Weighted Anderson clusters for the spin-(1, ½) Heisenberg sawtooth chain

Each cell n ∈ ℤ has spins aₙ and bₙ of lengths 1 and ½ (ħ = 1), and

H = Σₙ [aₙ·bₙ + bₙ·aₙ₊₁ + 0.75 aₙ·aₙ₊₁].

Bound the ground-state energy per cell, e, by sharing each coupling among its copies in a finite cluster, equally and then optimally.

Gaps come from the printed, rounded bounds.

If the translates of K add up to H, then e is at least K's lowest level. All bounds are verified and rounded outwards. On the consecutive sites a₁, b₁, a₂, equal shares give

K = a₁·b₁ + b₁·a₂ + (3/4) a₁·a₂.

For total spin ½, with a₁ + b₁ of length ½ or 3/2, the matrix is [[−5/3, √2/12], [√2/12, −19/12]]. The sectors of K begin at −1.75 for total spin ½ (2 multiplets), −0.75 for 3/2 (2) and 1.75 for 5/2 (1). So e ≥ −1.75.

On the consecutive sites a₁, b₁, a₂, b₂, a₃ (written a₁…a₃), equal shares give

K = (1/2) (a₁·b₁ + a₂·b₂ + b₁·a₂ + b₂·a₃) + (3/8) (a₁·a₂ + a₂·a₃).

For total spin 0, with a₁ + b₁ and a₁ + b₁ + a₂ of lengths (½, ½), (3/2, ½), (½, 3/2) or (3/2, 3/2), the matrix is [[−5/3, √2/24, √2/24, 0], [√2/24, −9/8, 0, √5/24], [√2/24, 0, −9/8, √5/24], [0, √5/24, √5/24, −1/3]]. The sectors of K begin at −1.6795 for total spin 0 (4 multiplets), −1.493 for 1 (9), −1.186 for 2 (8), 0.055 for 3 (4) and 1.75 for 4 (1). The lowest is a root of 32λ³ + 100λ² + 89λ + 19. So e ≥ −1.680.

The lowest multiplet has ⟨a₁·b₁⟩ = −0.98 and ⟨a₂·b₂⟩ = 0.21; ⟨b₁·a₂⟩ = 0.21 and ⟨b₂·a₃⟩ = −0.98. To first order, moving part of a positive coupling to a copy with a higher mean raises the level. Optimizing and rounding gives

K = 0.4 a₁·b₁ + 0.6 a₂·b₂ + 0.6 b₁·a₂ + 0.4 b₂·a₃ + 0.375 a₁·a₂ + 0.375 a₂·a₃.

The sectors of K begin at −1.488 for total spin 0, −1.511 for 1, −1.441 for 2, −0.111 for 3 and 1.75 for 4. So e ≥ −1.511. This cluster's −1.508 in the table below uses the shares before rounding.

Matrix-product states of bond dimension χ give e ≤ −1.267 (χ = 2), −1.395 (χ = 4), −1.417 (χ = 8), −1.422 (χ = 16) and −1.423 (χ = 32 to 48). For 10 of the 16 clusters tried, picked by their results, the table has the lower bound with equal shares, that level's total spin, and the bound with optimized shares. A gap is the distance to −1.423 as a fraction of |e| ≈ 1.423.

cluster | spins | states | equal shares | total spin | gap | optimized | gap | time
a₁b₁a₂ | 3 | 18 | −1.75 | ½ | 23% | −1.75 | 23% | 0.01 s
a₁…b₂ | 4 | 36 | −2.043 | 1 | 44% | −1.75 | 23% | 0.02 s
a₁…a₃ | 5 | 108 | −1.680 | 0 | 18% | −1.508 | 6.0% | 0.02 s
a₁…b₃ | 6 | 216 | −1.825 | ½ | 28% | −1.508 | 6.0% | 0.06 s
a₁…a₄ | 7 | 648 | −1.563 | ½ | 9.8% | −1.491 | 4.8% | 0.09 s
a₁…b₄ | 8 | 1296 | −1.704 | 0 | 20% | −1.491 | 4.8% | 0.2 s
b₁…b₅ | 9 | 2592 | −1.729 | ½ | 22% | −1.491 | 4.8% | 0.2 s
a₁…a₅ | 9 | 3888 | −1.549 | 0 | 8.9% | −1.463 | 2.8% | 0.6 s
a₁…b₅ | 10 | 7776 | −1.653 | ½ | 16% | −1.463 | 2.8% | 1 s
b₁…b₆ | 11 | 15552 | −1.672 | 0 | 17% | −1.463 | 2.8% | 3 s

So −1.463 ≤ e ≤ −1.423. The lower bound comes from the row a₁…a₅, by a separate certificate that is not printed. Optimized, a₁…a₃ already beats the −1.549 of nine spins with equal shares. The cluster b₁…b₅, which cuts a₁·b₁, a₁·a₂ on the left and b₅·a₆, a₅·a₆ on the right, leaves an optimized gap of 0.068, which is 1.7 times the 0.040 of a₁…a₅, which cuts b₀·a₁, a₀·a₁ on the left and a₅·b₅, a₅·a₆ on the right. On b₁…b₅ optimizing gains 0.238. With the rest kept equal, reweighting aₙ·bₙ and bₙ·aₙ₊₁ alone recovers 88% of the unrounded gain; aₙ·aₙ₊₁ alone, 2% (separate gains need not add up).

On b₁…b₆, the rounded shares below, listed from left to right, prove e ≥ −1.464. This cluster's −1.463 in the table above uses the shares before rounding. At the optimum, some state of the lowest level gives all copies of a term one mean. The means are uncertified.

term | copies' means at equal shares | new shares | common mean at the optimum | trial state
aₙ·bₙ | 0.13, 0.05, −0.72, −0.72, −0.97 | 0.11, 0.35, 0.37, 0.17, 0 | −0.409 | −0.824
bₙ·aₙ₊₁ | −0.97, −0.72, −0.72, 0.05, 0.13 | 0, 0.18, 0.36, 0.35, 0.11 | −0.409 | −0.018
aₙ·aₙ₊₁ | −1.26, −0.83, −0.83, −1.26 | 0.11, 0.27, 0.26, 0.11 | −0.859 | −0.775

Periodic rings have the uncertified energies per cell −1.4839 for 4 cells (below [−1.463, −1.423]), −1.4296 for 5 (inside) and −1.4478 for 6 (inside).

With coupling J on aₙ·aₙ₊₁, the cluster a₁…a₃ has these rounded best shares. The upper bounds use χ ≤ 16.

J | equal-share bound | shares of aₙ·bₙ | bₙ·aₙ₊₁ | aₙ·aₙ₊₁ | e ≥ | e ≤
0.375 | −1.317 | 0.46, 0.54 | 0.54, 0.46 | 0.1875, 0.1875 | −1.304 | −1.233
1.125 | −2.169 | 0.4, 0.6 | 0.6, 0.4 | 0.5625, 0.5625 | −1.908 | −1.793
1.5 | −2.691 | 0.4, 0.6 | 0.6, 0.4 | 0.75, 0.75 | −2.412 | −2.248
2.25 | −3.768 | 0.4, 0.6 | 0.6, 0.4 | 1.125, 1.125 | −3.488 | −3.240